12 repelling beads joined by 24 springs into a circulant graph

Classical beads a to l move in a plane. Each of the springs ab, af, ah, aj, bc, bi, bk, cd, cj, cl, de, dg, dk, ef, eh, el, fg, fi, gh, gl, hi, ij, jk, kl has the energy r²/2, and each of the 66 pairs of beads adds 1/r, r being their distance. Springs can cross. Enclose the lowest energy E₀.

Bounds are rounded outwards (lower ones down, upper ones up), the best c down, and energies in other dimensions up. Unless stated otherwise, gaps come from the printed bounds, and shares of the gap are rounded so that they add up.

For any w > 0, 1/r ≥ m(w) − wr²/2 with m = (3/2)w^(1/3), and equality at w = 1/r³. Giving each pair a weight w leaves Σ m(w) plus a quadratic form in the positions, with the matrix Ω = L − L(w), where L is the springs' graph Laplacian and L(w) that of the weights. So Ω ⪰ 0 proves E₀ ≥ Σ m(w).

Equal weights. The degrees are 4, 4, 4, 4, 4, 4, 4, 4, 4, 4, 4, 4, and det(λ − L) = λ(λ − 2)²(λ − 4)⁶(λ − 6)²(λ − 8). Its lowest nonzero root, 2, must cover the eigenvalue 12w of L(w), so w = 0.1666 (rounded down) and E₀ ≥ 54.47.

Paths. There are 24, 30, 12 pairs at graph distances D = 1, 2, 3. Try w = c/D³. By Cauchy–Schwarz a pair's r² is at most D times the sum of r² along a shortest path, so it loads each spring there by c/D², shared equally among such paths. The loads, divided by c, are
ab af ah aj bc bi bk cd cj cl de dg dk ef eh el fg fi gh gl hi ij jk kl: 1 + (5/2)/4 + (3/2)/9 = 1.7917
Loads up to 1 keep Ω ⪰ 0, so c ≈ 0.5581. The unrounded c gives m ≈ 1.2350, 0.6175, 0.4117 and E₀ ≥ 53.10. Testing Ω directly allows c = 0.69, for 56.99.

Free weights. E is convex in the Gram matrix of the beads, so its minimum in 11 dimensions is easy to find, and its unrounded distances give the best w, here rounded down.
pairs | D | r | w | m | r in 2D
ab af ah aj bc bi bk cd cj cl de dg dk ef eh el fg fi gh gl hi ij jk kl | 1 | 1.310 | 0.444 | 1.1443 | 0.97–1.80
ac ae ag ak bd bf bh bl ce cg ci df dh dj ei ek fj fl gi gk hj hl ik jl | 2 | 1.990 | 0.126 | 0.7520 | 1.24–2.70
ai bj ck dl eg fh | 2 | 1.091 | 0.769 | 1.3743 | 0.76–0.84
ad al be bg cf ch di ej fk gj hk il | 3 | 2.254 | 0.0873 | 0.6654 | 2.05–2.88
Ω has the diagonal 0.776, 0.776, 0.776, 0.776, 0.776, 0.776, 0.776, 0.776, 0.776, 0.776, 0.776, 0.776, and exact elimination finds only the positive pivots 0.776, 0.378, 0.182, 0.05, 0.02, 0.01, 0.01, 0.008, 0.007, 0.007, 0.006. So E₀ ≥ 61.74. Weights of 14 digits (<0.01 s) give 61.80, and with the best of 150 descents in 2D,
61.80 ≤ E₀ ≤ 65.56.

Relative to the upper bound, the gap is 17% with equal weights, 19% with paths, 13% with the best c and 5.7% with free weights. The relaxed optimum spans 8 dimensions (numerically), with Σx² = 6.73, 6.73, 0.595, 0.595, 0.595, 0.595, 0.595, 0.595 along its principal axes. The trial has Σx² = 9.89, 9.89. Of the gap, from unrounded values, 2.5% is the quadratic form Ω, and the tangents lose 97.5%, led by the rows of ab (42.3%), ac (26.9%) and ai (20.3%). The best energies found in 1D (86.90) and in 3D (62.55) obey the same bound.